9 + 2 unequal charges on the sphere S² with the Gaussian core exp(−3r²)

11 classical particles lie on the unit sphere in ℝ³: 9 of kind A with charge q = 1 and 2 of kind B with charge q = 6. A pair at chord distance r has the energy qq′ times exp(−3r²). Enclose the lowest total energy E₀.

Bounds are rounded outwards (lower ones down, upper ones up). Unless stated otherwise, gaps come from the printed bounds.

With t = x·y = 1 − r²/2, two unit charges have f(t) = exp(6t − 6). The zonal polynomials of S² are P₁ = t, P₂ = (3t² − 1)/2, P₃ = (5t³ − 3t)/2, P₄ = (35t⁴ − 30t² + 3)/8, … By the addition theorem, Σ_ij z_i z_j P_k(t_ij) ≥ 0 for any weights z.

First take z = q. Then any h = Σ c_k P_k ≤ f with c₁, c₂, … ≥ 0 gives E₀ ≥ [441c₀ − 81h(1)]/2, as Σq = 21 and Σq² = 81. That is the Delsarte–Yudin problem for M = 49/9 ≈ 5.444 equal particles. If their low multipoles vanished, a particle's partners would have Σ t^j = M⟨t^j⟩ − 1, with the uniform average ⟨t^j⟩, that is −1, 0.8148, −1, … The best h of degree m touches f at the nodes t of their Gauss or Radau rule, with weights w, and proves 40.5 Σ w f. The table uses the unrounded t and w.
m | t (w) | f(t) | lower bound
1 | −9/40 (4.44) | 0.0006426 | 0.11
2 | −1 (0.8), −0.054 (3.64) | 6.144×10⁻⁶, 0.001795 | 0.26

A single h touches f at the same t for all pairs, whatever their charges. Instead give pairs of the kinds a and b their own h_ab = c_ab + Σ G_k[a, b] P_k ≤ f. If the matrices G_k are positive semidefinite, each multipole term T_k = ½ Σ_ij q_i q_j G_k[a_i, a_j] P_k(t_ij) is nonnegative, and E is a constant plus Σ_pairs qq′(f − h_ab) + Σ T_k. A certificate of degree 4, checked in interval arithmetic, is
h_AA = 0.050186 + 0.1262 P₁ + 0.13171 P₂ + 0.087 P₃ + 0.03131 P₄
h_AB = 0.019829 + 0.04473 P₁ + 0.03749 P₂ + 0.01494 P₃ + 0.00055 P₄
h_BB = 0.007729 + 0.01586 P₁ + 0.01068 P₂ + 0.00257 P₃ + 0.00001 P₄
The G_k pass an exact positivity test, with determinants 7.6×10⁻⁷, 1.2×10⁻⁶, 3.9×10⁻⁷, 1.1×10⁻⁸. The constant is qq′c_ab for each pair, less ½q² Σ_k G_k[a, a] for each particle:
E₀ ≥ 36 × 0.050186 + 108 × 0.019829 + 36 × 0.007729 − 4.5 × 0.37622 − 36 × 0.02912 = 1.485162.

Semidefinite programs give the best certificates. The middle columns are the dual optimum's nearest shell with at least 0.05 partners, as t (partners), and are uncertified.
degree | A around A | A around B | B around B | lower bound | seconds
1 | −0.021 (8) | −0.176 (9) | −0.331 (1) | 0.18 | 0.06
2 | 0.282 (6.23) | 0.058 (6.68) | −0.16 (1) | 0.693 | 0.1
4 | 0.514 (3.86) | 0.194 (5.06) | −0.067 (1) | 1.486 | 0.2
5 | 0.517 (3.77) | 0.232 (4.43) | −0.007 (1) | 1.5607 | 0.2
9 | 0.518 (3.75) | 0.233 (4.43) | −0.009 (1) | 1.5626 | 0.3
16 | 0.519 (3.75) | 0.232 (4.43) | −0.009 (1) | 1.5631 | 0.8

The best of 800 numerical descents (point group C2) has its nearest pairs in these ranges (up to four in a row).
pairs | t (partners) | energy of all such pairs
A around A | 0.61 to 0.54 (2.44), 0.38 to 0.35 (0.89), −0.09 (0.44), −0.26 (0.44) | 0.8953
A around B | 0.29 to 0.28 (3), 0.22 to 0.17 (2), 0.09 (1), −0.44 (1) | 0.7470
B around B | −0.83 (1) | 0.0006
So 1.5631 ≤ E₀ ≤ 1.6429. Relative to the upper bound, the gap is 84% with a single h of degree 2, and with matrices 89% at degree 1, 58% at 2, 9.6% at 4, 5.0% at 5, 4.9% at 9 and 4.9% at 16.

From unrounded values, the last gap comes from f − h on AB pairs (31%), f − h on AA pairs (22%), f − h on BB pairs (12%), T₄ (11%) and other terms, each no larger (24% in all). In the degree-16 certificate, the top eigenvectors of G₁, G₂, …, times the charges, weight a B 2.09, 1.64, 0.92, −0.09, −1.3 times as much as an A, against the charge ratio 6.